The occupation of 25a in epichlorohydrin from energy bounds alone

Epichlorohydrin, C₃H₅ClO, has the SMILES ClCC1CO1, whose order numbers its heavy atoms. The conformer taken has these (x, y, z) in Å: Cl1 (−0.13, 0.34, −2.43), C2 (0.23, −0.67, −1.00), C3 (−0.51, −0.12, 0.19), C4 (0.13, 0.82, 1.11), O5 (−0.02, −0.56, 1.46), H on C2 (1.31, −0.66, −0.83), H on C2 (−0.08, −1.69, −1.22), H on C3 (−1.60, −0.11, 0.10), H on C4 (−0.48, 1.52, 1.69), H on C4 (1.16, 1.14, 0.93). Ĥ is the Coulomb Hamiltonian of 8 electrons (40 more are frozen) in 7 orbitals: 21a² 22a² 23a² 24a² of Hartree–Fock (RHF) in cc-pVDZ, and the span of their 3 most occupied MP2 natural virtuals. Its rounded integrals define a finite-basis problem, not the continuum one. Energies are in mEh, with totals counted from E(RHF) = −650.843 Eh. The Fock levels are 21a −467 (58% on O5), 22a −457, 23a −440 (76% on Cl1), 24a −437 (62% on Cl1), 25a 479 (49% on C3), 26a 968 and 27a 978. Percentages are uncertified weights of orbitals on atoms and, below, of vectors in excitations i → a of the RHF determinant (only the largest are listed).

ψ is the lowest of 490 ¹A states (in C₁), and A is the occupation of 25a, the number of electrons in that orbital. Operators are projected on these states. Enclose ⟨A⟩ in ψ from the concavity of the lowest energy of Ĥ + λA, using a sharp floor under the second level and these trial states, found anew at each λ in fixed orbitals: configuration interaction truncated by excitation rank. Bounds are rounded outwards. Widths are taken from the printed bounds; other table entries, intermediate steps and diagnostics use unrounded values.

As exceptions, the worked example's bounds on ⟨A⟩, its δ, each λ* and ratios quoted in the text come from the printed numbers. The Ritz bound U is rounded up, and Temple's L down.

The RHF value is 0. A's spectrum lies between A₋ = 0 and A₊ = 2. With ψ as a trial state, the lowest ¹A level of Ĥ + λA obeys E₀(λ) ≤ E₀(0) + λ⟨A⟩. So ⟨A⟩ is enclosed by a Ritz bound U ≥ E₀(0) and Temple's L = E − σ²/(β − E) ≤ E₀(±λ), where E and σ are a trial state's mean energy and spread. β is the second level (at λ = 0, 63% 21a → 25a) rounded down, and is proved by an untimed Cholesky factorization after lifting the lowest state. λ is in mEh.

CISDT (255 functions) has U = −27.52. At λ = 500, L = −24.361 − 27.031²/(991 + 24.361) ≈ −25.09, so ⟨A⟩ ≥ (−25.09 + 27.52)/500 ≈ 0.004. At λ = −200, L = −30.835 − 38.359²/(355 + 30.835) ≈ −34.65, so ⟨A⟩ ≤ (−27.52 + 34.65)/200 ≈ 0.036.
λ | E | σ | β | L | ⟨A⟩
−1000 | −790.17 | 218 | −771 | −3258.87 | ≤ 3.232
−500 | −53.08 | 82.0 | 46 | −120.98 | ≤ 0.187
−200 | −30.83 | 38.4 | 355 | −34.65 | ≤ 0.036
−100 | −28.87 | 34.7 | 456 | −31.35 | ≤ 0.039
−50 | −28.14 | 33.3 | 507 | −30.22 | ≤ 0.054
0 | −27.53 | 32.2 | 557 | −29.31 | –
100 | −26.55 | 30.6 | 658 | −27.92 | ≥ −0.004
200 | −25.80 | 29.3 | 758 | −26.90 | ≥ 0.003
500 | −24.36 | 27.0 | 991 | −25.09 | ≥ 0.004
1000 | −23.13 | 25.3 | 992 | −23.77 | ≥ 0.003
2000 | −22.08 | 23.9 | 994 | −22.65 | ≥ 0.002

Summed over excited states, the uncertified curvature −E₀″(0) is χ = 2×0.147²/1241 (51% 22a² → 25a²) + 2×0.0224²/1270 (42% 21a 22a → 25a²) + … ≈ 3.78×10⁻⁵. If the uncertainty δ = U − L(0) = 1.79 and χ stayed constant, ±λ would give a width of 2δ/λ + χλ, which is least, 0.023, at λ* = √(3.58/(3.78×10⁻⁵)) ≈ 310. Of the actual 0.032, rounding aside, about 59% comes from the errors of L, 35% from curvature and the rest from the error of U. Upper bounds E cannot replace L: doing so at λ = ±10 would claim [0.01115, 0.01151], and miss the true 0.01180.

For each trial space, trying round λ in a range set by λ*, the excitation gap and A's spread, and with the width in units of 0.0118, the distance from RHF's 0 to the uncertified true 0.0118:
trial | dimension | ms each | δ | λ* | best λ tried | lower | upper | width
RHF | 1 | <0.1 | 100 | 2300 | 5000, −200 | A₋ | 0.81 | 69
CISD | 91 | 0.6 | 1.8 | 310 | 500, −200 | 0.004 | 0.036 | 2.7
CISDT | 255 | 3 | 1.8 | 310 | 500, −200 | 0.004 | 0.036 | 2.7
CISDTQ | 420 | 12 | 0.0070 | 19 | ±20 | 0.0111 | 0.0126 | 0.13
CISDTQ5 | 480 | 16 | 0.0068 | 19 | ±20 | 0.0111 | 0.0126 | 0.13

From CISDT to CISDTQ5, δ shrinks 260-fold and the width 21-fold. The largest changes of occupation from RHF are 22a −0.011, 23a −0.008, 25a +0.012, 26a +0.009 and 27a +0.009 (uncertified).